Foreseeing from small pieces where a 2-RDM bound needs help: 8 electrons in 7 orbitals of ZnH₄²⁻ with its Zn–H5 bond stretched to 2.40 Å

ZnH₄²⁻, square planar at the metal, with its Zn–H5 bond stretched from 1.58 to 2.40 Å. Bond lengths in Å: Zn–H2, Zn–H3, Zn–H4 1.58. We keep 8 electrons in 7 localized RHF/def2-SVP orbitals, and freeze the other 28. Filled in the mean field: 1 = σ(Zn–H2), 2 = σ(Zn–H3), 3 = σ(Zn–H4), 4 = σ(Zn–H5). Empty: 5 = σ*(Zn–H4), 6 = σ*(Zn–H2), 7 = σ*(Zn–H3).

H = Σ h_pq E_pq + ½ Σ (pq|rs)(E_pq E_rs − δ_qr E_ps), where E_pq = a_p†a_q + b_p†b_q, and a and b annihilate up and down electrons. Our bounds are for this finite model, defined by these rounded integrals, with h_pq = h_qp, (pq|rs) = (qp|rs) = (rs|pq) and all others zero. Repulsion integrals under 15 were replaced by their mean field. All energies are in millihartree.
h11 = −1753, h22 = −1753, h33 = −1738, h44 = −1419, h55 = −1129, h66 = −1173, h77 = −1173, h12 = −23, h13 = −69, h14 = −35, h15 = −16, h16 = 84, h17 = −36, h23 = −69, h24 = −35, h25 = −16, h26 = −36, h27 = 84, h34 = 9, h35 = 112, h36 = −16, h37 = −16, h45 = −36, h46 = −17, h47 = −17, h56 = 38, h57 = 38, h67 = −184
(11|11) = 527, (11|22) = 179, (11|33) = 237, (11|44) = 193, (11|55) = 255, (11|66) = 457, (11|77) = 216, (22|22) = 527, (22|33) = 237, (22|44) = 193, (22|55) = 255, (22|66) = 216, (22|77) = 457, (33|33) = 535, (33|44) = 137, (33|55) = 402, (33|66) = 253, (33|77) = 253, (44|44) = 485, (44|55) = 249, (44|66) = 221, (44|77) = 221, (55|55) = 384, (55|66) = 276, (55|77) = 276, (66|66) = 439, (66|77) = 246, (77|77) = 439
(16|16) = 105, (27|27) = 105, (35|35) = 82, (45|45) = 33, (46|46) = 17, (47|47) = 17, (56|56) = 31, (57|57) = 31
(11|16) = −120, (11|26) = 18, (11|27) = 18, (11|36) = 25, (11|46) = 32, (11|67) = −20, (22|16) = 18, (22|17) = 18, (22|27) = −120, (22|37) = 25, (22|47) = 32, (22|67) = −20, (33|15) = 28, (33|25) = 28, (33|35) = −112, (33|36) = −34, (33|37) = −34, (33|45) = −15, (33|56) = 66, (33|57) = 66, (44|15) = −20, (44|25) = −20, (44|45) = 66, (44|46) = −47, (44|47) = −47, (44|56) = −56, (44|57) = −56, (44|67) = 25, (55|16) = 16, (55|27) = 16, (55|35) = −75, (55|36) = −20, (55|37) = −20, (55|56) = 24, (55|57) = 24, (66|16) = −98, (66|26) = 17, (66|36) = 18, (66|46) = 26, (77|17) = 17, (77|27) = −98, (77|37) = 18, (77|47) = 26
(16|67) = 22, (27|67) = 22, (35|36) = 25, (35|37) = 25, (35|56) = −24, (35|57) = −24, (45|46) = −21, (45|47) = −21, (56|57) = 22

We want to raise a lower bound on the energy E of the lowest singlet. In a large molecule, trying every condition would be too slow. Can small pieces of it, as in the method of increments, tell us which to add? The variational 2-RDM (two-electron reduced density matrix) lower bound, or bootstrap, is a semidefinite program. Its unknowns are the one- and two-body moments (expectation values), and it minimizes ⟨H⟩ under conditions that the true state meets. The moments that it finds, the minimizer, need not be those of any state. They can be taken real, and averaged over spin rotations. We start with the sum rules ⟨N⟩ = 8, ⟨E_pq N⟩ = 8⟨E_pq⟩ and ⟨S²⟩ = 0, and with ⟨O†O⟩ ≥ 0 for every O that removes two electrons (the P condition), adds two (Q) or moves one (G). At each step we try several further conditions, and keep the cheapest that gains at least three quarters as much as the best.

For orbital 1, say, α1 = a1†a1, β1 = b1†b1, α1′ = 1 − α1, n1 = E11, m1 = 2 − n1, S1 is its spin, and z1, s1 and d1 project on zero, single and double occupation. A configuration lists the number of electrons in each orbital. The upper bound comes from a truncated configuration-interaction (CI) trial state, here multireference CISD (up to two electrons moved from 2222000, 0222020 or 2022002), at −6573.905. Its main configurations, with their weights rounded down, are 2222000 97.9%, 0222020 0.63%, 2022002 0.63%, 2202200 0.27%, 2220110 0.07%, 2220101 0.07%. We build several such states with the help of full CI, which is affordable here, and pick one with a small error. Full CI also guides the search, by showing how much is left to gain. Numbers are computed in floating point unless they are called proved. Proved bounds are rounded outwards. Unproved energies and gains can be off by 1 in their last digit, as we round them so that they add up. Working uses the printed numbers, an expectation value given without working uses the unrounded moments, and a 0 may be a small number rounded.

We group each empty orbital with the filled one with which it has the largest exchange integral (pq|pq), which gives {1,6}, {2,7}, {3,5} and {4}. A piece is a few of these groups, with the other orbitals frozen at their mean-field occupations. P, Q and G are exact for two electrons or two holes, so the error starts with pairs of groups. We compare them with the lowest singlet of each such piece that has two to four empty orbitals.
piece | filled orbitals | gap
{1,2,6,7} | σ(Zn–H2) and σ(Zn–H3) | 0.033
{1,3,5,6} | σ(Zn–H2) and σ(Zn–H4) | 0.084
{2,3,5,7} | σ(Zn–H3) and σ(Zn–H4) | 0.084
If these errors simply added, the whole bound's would be 0.201.

Step 1. P, Q and G give −6576.116, which leaves a gap of 2.211. We show a few of the moments, rounded, in units of 10⁻⁴. We mostly pick ones that differ a lot from the trial state's, or that a test below depends on.
moment | meaning | trial state | minimizer
m2n6 | holes in σ(Zn–H3) times electrons in σ*(Zn–H2) | 6 | 61
m2n7 | holes in σ(Zn–H3) times electrons in σ*(Zn–H3) | 261 | 284
n5n6 | electrons in σ*(Zn–H4) times electrons in σ*(Zn–H2) | 15 | 110
n5n7 | electrons in σ*(Zn–H4) times electrons in σ*(Zn–H3) | 15 | 110
E76 | an electron from σ*(Zn–H2) to σ*(Zn–H3) | 52 | 90
E61² | a pair from σ(Zn–H2) to σ*(Zn–H2) | −1590 | −1657
E76m3 | an electron from σ*(Zn–H2) to σ*(Zn–H3), times holes in σ(Zn–H4) | 14 | 64
Against the trial state, the minimizer changes the terms of H that move no electrons by +5.16. Among the others, it saves most on moving an electron from σ*(Zn–H2) to σ*(Zn–H3) (−1.84), then a pair from σ(Zn–H2) to σ*(Zn–H2) (−0.70), then a pair from σ(Zn–H3) to σ*(Zn–H3) (−0.70).
With K = n5 + n6 + n7 electrons excited, ⟨K(K − 1)⟩/⟨K⟩ would be 1 for double excitations alone. It is 1.01 in the trial state and 1.97 in the minimizer, whose excitations come in larger bunches.

To find the numbered tests, we scan thousands of simple inequalities at the minimizer, and pick a few that it breaks, favouring short ones with a large estimated gain.

(1) An odd number of electrons in σ(Zn–H3), σ*(Zn–H2) and σ*(Zn–H3) leaves a net spin. With Y = m2 − n6 − n7 + 1 and T = S2 + S6 + S7, Y + 2Tz is odd, so its square is at least 1, and averaging over rotations gives 3Y² + 4T² ≥ 3.
⟨Y²⟩ = ⟨1 + 3 m2 − n6 − n7 + 2 z2 + 2 d6 + 2 d7 − 2 m2n6 − 2 m2n7 + 2 n6n7⟩ = 10000 + 3(145) − 189 − 189 + 2(71) + 2(78) + 2(78) − 2(61) − 2(284) + 2(54) = 9929
⟨T²⟩ = ⟨¾ s2 + ¾ s6 + ¾ s7 + 2 S2·S6 + 2 S2·S7 + 2 S6·S7⟩ = ¾(4) + ¾(33) + ¾(33) + 2(−1) + 2(0) + 2(−15) = 20.5
⟨3Y² + 4T² − 3⟩ = 3(9929) + 4(20.5) − 30000 = −131, which is impossible. The trial state gives 6.3.

Erdahl's T2 condition is ⟨O†O + OO†⟩ ≥ 0 for any sum O of products of a creator followed by two annihilators. The three-body terms cancel.
(2) This tests the amplitude for moving an electron from σ*(Zn–H2) to σ*(Zn–H3) with the T2 operators u = E65a3, v = E75a3 and w = E15a3, writing (u,v) for ⟨u†v + vu†⟩.
(u,u) = ⟨n5 − ½ m3n5 + ½ m3n6 − ½ n5n6 − 2 S5·S6⟩ = 105 − ½(176) + ½(89) − ½(110) − 2(−5) = 16.5
(v,v) = ⟨n5 − ½ m3n5 + ½ m3n7 − ½ n5n7 − 2 S5·S7⟩ = 105 − ½(176) + ½(89) − ½(110) − 2(−5) = 16.5
(w,w) = ⟨m3 − ½ m1m3 + ½ m1n5 − ½ m3n5 − 2 S1·S5⟩ = 104 − ½(35) + ½(62) − ½(176) − 2(0) = 29.5
(u,v) = ⟨½ E76m3 + E56E75⟩ = ½(64) + 13 = 45
(u,w) = ⟨½ E61m3 + E51E65⟩ = ½(−5) + 2 = −0.5
(v,w) = ⟨½ E71m3 + E51E75⟩ = ½(−32) + 27 = 11
For O = 3u − 3v + w, (O,O) = 9(16.5) + 9(16.5) + 29.5 − 18(45) + 6(−0.5) − 6(11) = −552.5, which is impossible. The trial state gives 512.

T1 is like T2, but for products of three annihilators. Braces limit O to some orbitals. Doublet or quartet limits O to that spin. We can ask that a few orbitals have a positive reduced density matrix, with only the electron numbers and spins that the other orbitals can complete. Its higher moments are new unknowns, shared with any other condition on those orbitals.
A condition's cost is its number of Lagrange multipliers: one for an equation or inequality, and r(r + 1)/2 for each spin block with r rows, which makes 3724 for P, Q and G. Its gain is the rise in the bound when we add it and solve again. Its gain in its piece is defined in the same way, for the piece made of its own orbitals, with the conditions kept so far that lie there.
condition | cost | gain in its piece | gain
T1 on {2,3,5,7} | 220 | 0.080 | 0.106
quartet T2 on {1,2,6,7} | 300 | 0.021 | 0.523
quartet T2 on {1,3,5,6} | 300 | 0.080 | 0.103
density matrix of {1,2,6,7} | 902 | 0.033 | 0.829
density matrix of {1,3,5,6} | 902 | 0.084 | 0.401
density matrix of {2,3,5,7} | 902 | 0.084 | 0.401
We keep the density matrix of {1,2,6,7}, and the gap falls to 1.382.

Step 2.
moment | meaning | trial state | minimizer
m3m4 | holes in σ(Zn–H4) times holes in σ(Zn–H5) | 0 | 104
m3n7 | holes in σ(Zn–H4) times electrons in σ*(Zn–H3) | 15 | 101
n5n6 | electrons in σ*(Zn–H4) times electrons in σ*(Zn–H2) | 15 | 101
E75 | an electron from σ*(Zn–H4) to σ*(Zn–H3) | −4 | −17
E76 | an electron from σ*(Zn–H2) to σ*(Zn–H3) | 52 | 72
⟨K(K − 1)⟩/⟨K⟩ is 1.86, against 1.01 in the trial state.

The negative eigenvalues of the whole T1 matrix, over spin orbitals, add up to −416 in those units, with most weight on products of the orbitals 136 (7%), 237 (7%), 356 (7%) and 357 (7%). Those of T2 add up to −2141, led by 3†45 (6%), 4†35 (6%), 5†45 (4%) and 5†35 (3%).

(3) This tests the amplitude for moving an electron from σ*(Zn–H4) to σ*(Zn–H3) with the T1 operators u = a2a3a5 and v = a2a3a7.
(u,u) = ⟨α2α3α5 + α2′α3′α5′⟩ = ⟨½ n5 + ¼ m2m3 − ¼ m2n5 − ¼ m3n5 + ⅓ S2·S3 + ⅓ S2·S5 + ⅓ S3·S5⟩ = ½(98) + ¼(42) − ¼(45) − ¼(175) + ⅓(−1) + ⅓(0) + ⅓(0) ≈ 4.2
(v,v) = ⟨α2α3α7 + α2′α3′α7′⟩ = ⟨½ n7 + ¼ m2m3 − ¼ m2n7 − ¼ m3n7 + ⅓ S2·S3 + ⅓ S2·S7 + ⅓ S3·S7⟩ = ½(179) + ¼(42) − ¼(273) − ¼(101) + ⅓(−1) + ⅓(0) + ⅓(0) ≈ 6.2
(u,v) = ⟨a7†a5 − a7†a5α2′ − a7†a5α3′⟩ = ⟨½ E75 − ⅙ E75m2 − ⅙ E75m3 − ⅙ E72E25 − ⅙ E73E35⟩ = ½(−17) − ⅙(−8) − ⅙(15) − ⅙(−4) − ⅙(7) ≈ −10.2
For O = u + v, (O,O) = 4.2 + 6.2 + 2(−10.2) = −10, which is impossible. The trial state gives 2.6.

(4) This tests the amplitude for moving a pair from σ(Zn–H4) to σ*(Zn–H4) with the T2 operators u = E35a4, v = E45a3 and w = E53a4.
(u,u) = ⟨m4 − ½ m3m4 + ½ m3n5 − ½ m4n5 − 2 S3·S5⟩ = 80 − ½(104) + ½(175) − ½(123) − 2(0) = 54
(v,v) = ⟨m3 − ½ m3m4 − ½ m3n5 + ½ m4n5 − 2 S4·S5⟩ = 96 − ½(104) − ½(175) + ½(123) − 2(0) = 18
(w,w) = ⟨2 − m3 − m4 − n5 + ½ m3m4 + ½ m3n5 + ½ m4n5 − 2 S3·S5⟩ = 20000 − 96 − 80 − 98 + ½(104) + ½(175) + ½(123) − 2(0) = 19927
(u,v) = ⟨−½ E43²⟩ = −½(−6) = 3
(u,w) = ⟨E53²⟩ = −1100
(v,w) = ⟨−½ E54²⟩ = −½(−624) = 312
For O = 16u − 10v + w, (O,O) = 256(54) + 100(18) + 19927 − 320(3) + 32(−1100) − 20(312) = −6849, which is impossible. The trial state gives 10210.

T2′ extends T2 by letting each of its two squares add its own single annihilators, on any of the same orbitals, to O.
condition | cost | gain in its piece | gain
T1 on {1,2,6,7} | 220 | 0.000 | 0.000
T1 on {2,3,5,7} | 220 | 0.080 | 0.083
quartet T2 on {1,2,6,7} | 300 | 0.000 | 0.000
quartet T2 on {1,3,5,6} | 300 | 0.080 | 0.057
quartet T2 on {2,3,5,7} | 300 | 0.080 | 0.057
T1 on {1,3,4,5,6} | 875 | 0.128 | 0.302
density matrix of {1,3,5,6} | 902 | 0.084 | 0.295
quartet T2 on {1,3,4,5,6} | 1275 | 0.133 | 0.420
T2′ on {1,2,6,7} | 2928 | 0.000 | 0.000
The last addition has cut the gain of quartet T2 on {1,2,6,7} from 0.523 to 0.000. We keep quartet T2 on {1,3,4,5,6}, and the gap falls to 0.962.

Step 3.
moment | meaning | trial state | minimizer
m3n6 | holes in σ(Zn–H4) times electrons in σ*(Zn–H2) | 15 | 74
m3n7 | holes in σ(Zn–H4) times electrons in σ*(Zn–H3) | 15 | 64
n5n6 | electrons in σ*(Zn–H4) times electrons in σ*(Zn–H2) | 15 | 71
E75 | an electron from σ*(Zn–H4) to σ*(Zn–H3) | −4 | −20
E76 | an electron from σ*(Zn–H2) to σ*(Zn–H3) | 52 | 65
⟨K(K − 1)⟩/⟨K⟩ is 1.53, against 1.01 in the trial state.

(5) This tests the amplitude for moving an electron from σ*(Zn–H4) to σ*(Zn–H3) with the T1 operators u = a2b3a5 and v = a2b3a7.
(u,u) = ⟨α2β3α5 + α2′β3′α5′⟩ = ⟨½ n5 + ¼ m2m3 − ¼ m2n5 − ¼ m3n5 − ⅓ S2·S3 + ⅓ S2·S5 − ⅓ S3·S5⟩ = ½(102) + ¼(41) − ¼(45) − ¼(157) − ⅓(−1) + ⅓(0) − ⅓(1) = 10.75
(v,v) = ⟨α2β3α7 + α2′β3′α7′⟩ = ⟨½ n7 + ¼ m2m3 − ¼ m2n7 − ¼ m3n7 − ⅓ S2·S3 + ⅓ S2·S7 − ⅓ S3·S7⟩ = ½(172) + ¼(41) − ¼(277) − ¼(64) − ⅓(−1) + ⅓(0) − ⅓(−2) = 12
(u,v) = ⟨a7†a5 − a7†a5α2′ − a7†a5β3′⟩ = ⟨½ E75 − ⅙ E75m2 − ⅓ E75m3 − ⅙ E72E25 + ⅙ E73E35⟩ = ½(−20) − ⅙(−10) − ⅓(42) − ⅙(−6) + ⅙(18) ≈ −18.3
For O = u + v, (O,O) = 10.75 + 12 + 2(−18.3) = −13.85, which is impossible. The trial state gives 3.3.

From here on, if no candidate gains much, we also try T2′ on one or two pieces of three groups, which we pick by an estimate on the whole molecule.
condition | cost | gain in its piece | gain
T1 on {2,3,5,7} | 220 | 0.080 | 0.110
T1 on {1,3,4,5,6} | 875 | 0.004 | 0.109
T1 on {2,3,4,5,7} | 875 | 0.128 | 0.220
density matrix of {1,3,5,6} | 902 | 0.084 | 0.112
The last addition has raised the gain of T1 on {2,3,5,7} from 0.083 to 0.110. We keep T1 on {2,3,4,5,7}, and the gap falls to 0.742.

Step 4.
moment | meaning | trial state | minimizer
m1n5 | holes in σ(Zn–H2) times electrons in σ*(Zn–H4) | 2 | 42
m3n6 | holes in σ(Zn–H4) times electrons in σ*(Zn–H2) | 15 | 62
n5n7 | electrons in σ*(Zn–H4) times electrons in σ*(Zn–H3) | 15 | 61
E76 | an electron from σ*(Zn–H2) to σ*(Zn–H3) | 52 | 63
E53² | a pair from σ(Zn–H4) to σ*(Zn–H4) | −1050 | −1081
Against the trial state, the minimizer changes the terms of H that move no electrons by +2.35. Among the others, it saves most on moving an electron from σ*(Zn–H2) to σ*(Zn–H3) (−0.56), then a pair from σ(Zn–H4) to σ*(Zn–H4) (−0.26), then a pair from σ(Zn–H3) to σ*(Zn–H3) (−0.23).
⟨K(K − 1)⟩/⟨K⟩ is 1.46, against 1.01 in the trial state.

The negative eigenvalues of T1 add up to −191, led by 356 (10%), 156 (8%), 136 (8%) and 247 (7%). Those of T2 add up to −728, led by 5†45 (3%), 4†35 (3%), 3†36 (3%) and 3†37 (3%).

(6) This tests the amplitude for moving an electron from σ*(Zn–H4) to σ*(Zn–H2) with the T1 operators u = a1a3b5 and v = a1a3b6.
(u,u) = ⟨α1α3β5 + α1′α3′β5′⟩ = ⟨½ n5 + ¼ m1m3 − ¼ m1n5 − ¼ m3n5 + ⅓ S1·S3 − ⅓ S1·S5 − ⅓ S3·S5⟩ = ½(102) + ¼(39) − ¼(42) − ¼(153) + ⅓(−1) − ⅓(0) − ⅓(0) ≈ 11.7
(v,v) = ⟨α1α3β6 + α1′α3′β6′⟩ = ⟨½ n6 + ¼ m1m3 − ¼ m1n6 − ¼ m3n6 + ⅓ S1·S3 − ⅓ S1·S6 − ⅓ S3·S6⟩ = ½(167) + ¼(39) − ¼(271) − ¼(62) + ⅓(−1) − ⅓(0) − ⅓(0) ≈ 9.7
(u,v) = ⟨b6†b5 − b6†b5α1′ − b6†b5α3′⟩ = ⟨½ E65 − ⅓ E65m1 − ⅓ E65m3 + ⅙ E61E15 + ⅙ E63E35⟩ = ½(−13) − ⅓(−12) − ⅓(36) + ⅙(−7) + ⅙(16) = −13
For O = u + v, (O,O) = 11.7 + 9.7 + 2(−13) = −4.6, which is impossible. The trial state gives 2.8.

condition | cost | gain in its piece | gain
T1 on {2,3,5,7} | 220 | 0.080 | 0.000
quartet T2 on {1,2,6,7} | 300 | 0.000 | 0.000
density matrix of {1,3,5,6} | 902 | 0.084 | 0.111
T2′ on {1,3,5,6} | 2928 | 0.084 | 0.047
quartet T2 on {1,2,3,5,6,7} | 4095 | 0.287 | 0.156
T2′ on {1,2,4,6,7} | 10455 | 0.009 | 0.056
T2′ on {2,3,4,5,7} | 10455 | 0.023 | 0.074
We keep quartet T2 on {1,2,3,5,6,7}, and the gap falls to 0.586.

Step 5.
moment | meaning | trial state | minimizer
m3n6 | holes in σ(Zn–H4) times electrons in σ*(Zn–H2) | 15 | 41
m4n6 | holes in σ(Zn–H5) times electrons in σ*(Zn–H2) | 27 | 42
m4n7 | holes in σ(Zn–H5) times electrons in σ*(Zn–H3) | 27 | 44
n5n6 | electrons in σ*(Zn–H4) times electrons in σ*(Zn–H2) | 15 | 41
E76 | an electron from σ*(Zn–H2) to σ*(Zn–H3) | 52 | 62
⟨K(K − 1)⟩/⟨K⟩ is 1.27, against 1.01 in the trial state.

(7) This tests the amplitude for moving an electron from σ*(Zn–H4) to σ*(Zn–H3) with the T1 operators u = a4a6a7, v = a4a5a6 and w = a4a5a7.
(u,u) = ⟨α4α6α7 + α4′α6′α7′⟩ = ⟨½ m4 − ¼ m4n6 − ¼ m4n7 + ¼ n6n7 + ⅓ S4·S6 + ⅓ S4·S7 + ⅓ S6·S7⟩ = 12
(v,v) = ⟨α4α5α6 + α4′α5′α6′⟩ = ⟨½ m4 − ¼ m4n5 − ¼ m4n6 + ¼ n5n6 + ⅓ S4·S5 + ⅓ S4·S6 + ⅓ S5·S6⟩ = 13
(w,w) = ⟨α4α5α7 + α4′α5′α7′⟩ = ⟨½ m4 − ¼ m4n5 − ¼ m4n7 + ¼ n5n7 + ⅓ S4·S5 + ⅓ S4·S7 + ⅓ S5·S7⟩ = 12
(u,v) = ⟨a7†a5α4′ − a7†a5α6⟩ = ⟨⅙ E75m4 − ⅙ E75n6 + ⅙ E74E45 + ⅙ E65E76⟩ = −12
(u,w) = ⟨−a6†a5α4′ + a6†a5α7⟩ = ⟨−⅙ E65m4 + ⅙ E65n7 − ⅙ E64E45 − ⅙ E75E67⟩ = 12
(v,w) = ⟨−a7†a6α4′ + a7†a6α5⟩ = ⟨−⅙ E76m4 + ⅙ E76n5 − ⅙ E74E46 − ⅙ E56E75⟩ = −5
For O = 5u + 3v − 3w, (O,O) = 25(12) + 9(13) + 9(12) + 30(−12) − 30(12) − 18(−5) = −105, which is impossible. The trial state gives 31.

condition | cost | gain in its piece | gain
T1 on {1,3,5,6} | 220 | 0.080 | 0.007
density matrix of {1,3,5,6} | 902 | 0.084 | 0.047
quartet T2 on {1,2,4,6,7} | 1275 | 0.006 | 0.009
quartet T2 on {2,3,4,5,7} | 1275 | 0.009 | 0.011
T2′ on {1,2,6,7} | 2928 | 0.000 | 0.000
T2′ on {2,3,5,7} | 2928 | 0.084 | 0.001
T2′ on {1,2,3,5,6,7} | 30201 | 0.074 | 0.352
We keep T2′ on {1,2,3,5,6,7}, and the gap falls to 0.234.

At three of the five steps, a condition with the largest gain in its piece also gained most in the whole. These five additions cost 37348. Leaving out each addition in turn would lose 0.006, 0.001, 0.014, 0.000 and 0.352. So quartet T2 on {1,2,3,5,6,7} could now be dropped. For comparison, P, Q and G would leave 0.688 with all of T1 at a cost of 6958, or 0.065 with all of T2′ at a cost of 74781.

For the conditions that we kept, the Lagrange multipliers write H as a constant plus terms with nonnegative expectation values (a sum-of-squares certificate, too long to print). Rounding them and the trial state, checking in exact arithmetic and rounding the result outwards proves −6574.140 ≤ E ≤ −6573.904.
Evaluating the certificate in the trial state shows where the remaining gap is, rounded so as to add up: 0.020 in P, 0.023 in Q, 0.042 in G, 0.011 in the density matrix of {1,2,6,7}, 0.004 in quartet T2 on {1,3,4,5,6}, 0.012 in T1 on {2,3,4,5,7}, 0.002 in quartet T2 on {1,2,3,5,6,7} and 0.120 in T2′ on {1,2,3,5,6,7}. Full CI gives −6573.958, so 0.053 of the gap is the trial state's own error.